Weighted clusters for the spin-1 Heisenberg model on a bond-depleted ruby lattice, J = (1, 1)

Spins 1 sit on an infinite ruby lattice with 1/4 of its bonds removed. Its 2D cell has six sites (A1 to A3, B1 to B3), and B1(1,−1) is B1 shifted by (1,−1) cells. Each cell's nine bonds form two symmetry classes:
class 1, J₁ = 1: A1–A2, A1–A3, A2–A3 (making triangles)
class 2, J₂ = 1: A1–B1, A1–B2, A2–B1(1,−1), A2–B3, A3–B2(1,0), A3–B3(0,1) (making hexagons)
H = Σ J Sᵢ·Sⱼ counts each bond once, with ħ = 1. Bound the ground-state energy per site, e.

Bounds are rounded outwards (lower ones down, upper ones up), and a tiny safety margin can shift even round values. Unless stated otherwise, gaps and percentages come from the printed numbers.

Let c₁, c₂ be the means of ⟨S·S⟩ over each class. Then e = 0.5 c₁ + c₂. Adding angular momenta shows c₁ + 2c₂ ≥ −4 on a three-arm star (A1, A2, B1, B2). Multiplying by 0.5 gives e ≥ −2.0000.

Any state bounds e from above. These repeat a unit along the given cell vectors, perhaps with commuting or disjoint gates on top, so that interval arithmetic can evaluate them on the infinite lattice.
optimized unit | repeated by | e ≤
18 unentangled spins | (1,1) (1,−2) | −1.25 + 10⁻⁶
18 spins with 27 commuting gates exp(−iθSᶻSᶻ), one a bond, in local axes | (1,1) (1,−2) | −1.5136
two 9-site clusters | (1,1) (1,−2) | −1.4463
two 9-site clusters joined by three 3-site and three 2-site gates | (1,1) (1,−2) | −1.5697

For Anderson's cluster bound, spread one cell's total couplings, 3 for c₁ and 6 for c₂, over the matching terms in a cluster, to make an operator W. Averaged over its symmetry copies, ⟨W⟩ = 6e in the ground state, so e ≥ λ/6 for its lowest eigenvalue λ. The weights can be tuned, and other terms added with weights that cancel over equivalent places, since neither changes that average. These are six of 46 clusters tried with tuned weights, each the best trade-off of bound and simplicity in its size range, except V, picked as a weaker contrast:
I, a class-2 bond with two of its four neighbours: A1, B1, A3, B2
II, A1 with its four neighbours: A1, A2, A3, B1, B2
III, a class-2 bond with its four neighbours and one further site: A1, B1, A3, A2, A2(−1,1), B2, B3(−1,1)
IV, A1 with its four neighbours and three further sites: A1, B1, B2, A3(−1,0), A2(−1,1), B3(−1,1), A2, A3
V, A1 with two of its four neighbours and five further sites: A1, B1, B2, A3(−1,0), A2(−1,1), B3(−1,1), A2(−1,0), A3(−1,1)
VI, A1 with two of its four neighbours and seven further sites: A1, B1, B2, A3(−1,0), A2(−1,1), B3(−1,1), A2(−1,0), A3(−1,1), A1(−1,0), A1(−1,1)

The table has certified lower bounds on e, with the number of free weights in brackets. The gap is from a row's best bound to the best trial state's energy, relative to that energy's magnitude, 1.5697.
cluster | sites | bonds by class | equal weights | tuned weights | added pair terms | added four-site terms | gap | seconds
I | 4 | 1+2 | −2.0001 | −2.0001 (1) | −2.0001 (2) | none free | 27% | <0.1
II | 5 | 3+2 | −1.8334 | −1.7415 (1) | −1.7269 (2) | none free | 10% | 0.1
III | 7 | 3+4 | −1.7909 | −1.7100 (5) | −1.6758 (22) | −1.6753 (48) | 6.7% | 1
IV | 8 | 3+6 | −1.7696 | −1.6997 (3) | −1.6749 (12) | −1.6747 (27) | 6.7% | 2
V | 8 | 2+6 | −2.0127 | −1.9650 (2) | −1.9535 (10) | −1.9532 (25) | 24% | 1
VI | 10 | 6+6 | −1.7696 | −1.6773 (4) | −1.6575 (24) | not run | 5.6% | 31
On VI, tuned weights close 46% of the gap from −1.7696 and added pair terms 9.9%. The 7 sites of III beat the 8 of V by 0.2779.

Number the sites of VI from 1 to 10. Each row's terms share its weight evenly.
for | terms | equal weight | mean in a ground state of that W | tuned weight
c₁ | 4–7, 5–8 | 1 | 0.000 | 1.23
c₁ | 4–9, 5–10 | 1 | 0.000 | 1.23
c₁ | 7–9, 8–10 | 1 | −2.000 | 0.54
c₂ | 1–2, 1–3 | 2 | −1.436 | 0.84
c₂ | 2–5, 3–4 | 2 | −1.436 | 2.25
c₂ | 4–6, 5–6 | 2 | −1.436 | 2.91
Equal weights let c₁ be −2.000 on 7–9 but 0.000 on the equivalent 4–7. Tuning gives these two terms the weights 0.27 and 0.62, and both means become −0.649 in a mixture of the tuned W's lowest states. For total Sᶻ = 2, 3, 4, 5, 6, W's lowest levels are −10.0659, −10.0659, −10.0659, −9.3513, −8.2948, and no other sector goes below the least of them. With these rounded weights, interval Cholesky factorization proves W ≥ −10.0659, so e ≥ −1.6777. The table's −1.6773 comes from a separate certificate, with the weights tuned to seven decimals.

That optimum still tells apart operators that the lattice makes equivalent. Added terms equalize the sets (a), (b) and (c) in turn, each the best of up to four tried, using four of the 20 further free weights.
set | added terms | mean just before its turn | weight
(a) | (S·S)² on 4–7, 5–8 | 1.606 | 0.056
(a) | (S·S)² on 4–9, 5–10 | 1.606 | 0.069
(a) | (S·S)² on 7–9, 8–10 | 1.000 | −0.125
(b) | S·S on 1–6 | −0.921 | −0.207
(b) | S·S on 2–4, 3–5 | −0.816 | 0.207
(c) | S·S on 1–7, 1–8 | −0.539 | −0.053
(c) | S·S on 4–10, 5–9 | −0.439 | 0.053
The six earlier weights are now 1.28, 1.21, 0.51, 0.746, 2.424, 2.83. With this rounding, W ≥ −9.9745, so e ≥ −1.6625, a gain of 0.0152. With unrounded weights, the three steps bring 85%, 12% and 3% of the gain. The table's −1.6575 comes from a separate certificate, with all 24 free weights tuned to seven decimals.

The best lower bound is the table's entry for VI with added pair terms, whose certificate isn't printed. So −1.6575 ≤ e ≤ −1.5697, which is 0.3197 to 0.4075 below the unentangled state's −1.25. Diagonalizing 12 sites with periods (1,0) (1,−2) gives an uncertified −1.5567, which the upper bound rules out for the infinite lattice.
uncertified mean | optimum of cluster VI | best trial state | difference × coefficient in e
c₁ | −0.5892 | −0.5453 | 0.0220
c₂ | −1.3629 | −1.2971 | 0.0658
The last column adds up to 0.0878, which is cluster VI's gap.

Retuning cluster IV, without added terms, at other values of J₂ gives these bounds, beside its uncertified means:
J₂ | e ≥ | c₁ | c₂
0.25 | −0.7089 | −0.81 | −1.21
0.5 | −1.0286 | −0.74 | −1.31
0.75 | −1.3614 | −0.71 | −1.34
1.25 | −2.0414 | −0.65 | −1.37
1.5 | −2.3856 | −0.63 | −1.38
2 | −3.0789 | −0.59 | −1.39
Used as a trial state at another J₂, the original ground state has energy e + (c₂)(J₂ − 1), which can't be below that row's bound. Since e ≤ −1.5697, J₂ = 2 gives c₂ ≥ (−3.0789 + 1.5697)/1 ≥ −1.510 and J₂ = 0.25 gives c₂ ≤ (−0.7089 + 1.5697)/(−0.75) ≤ −1.147.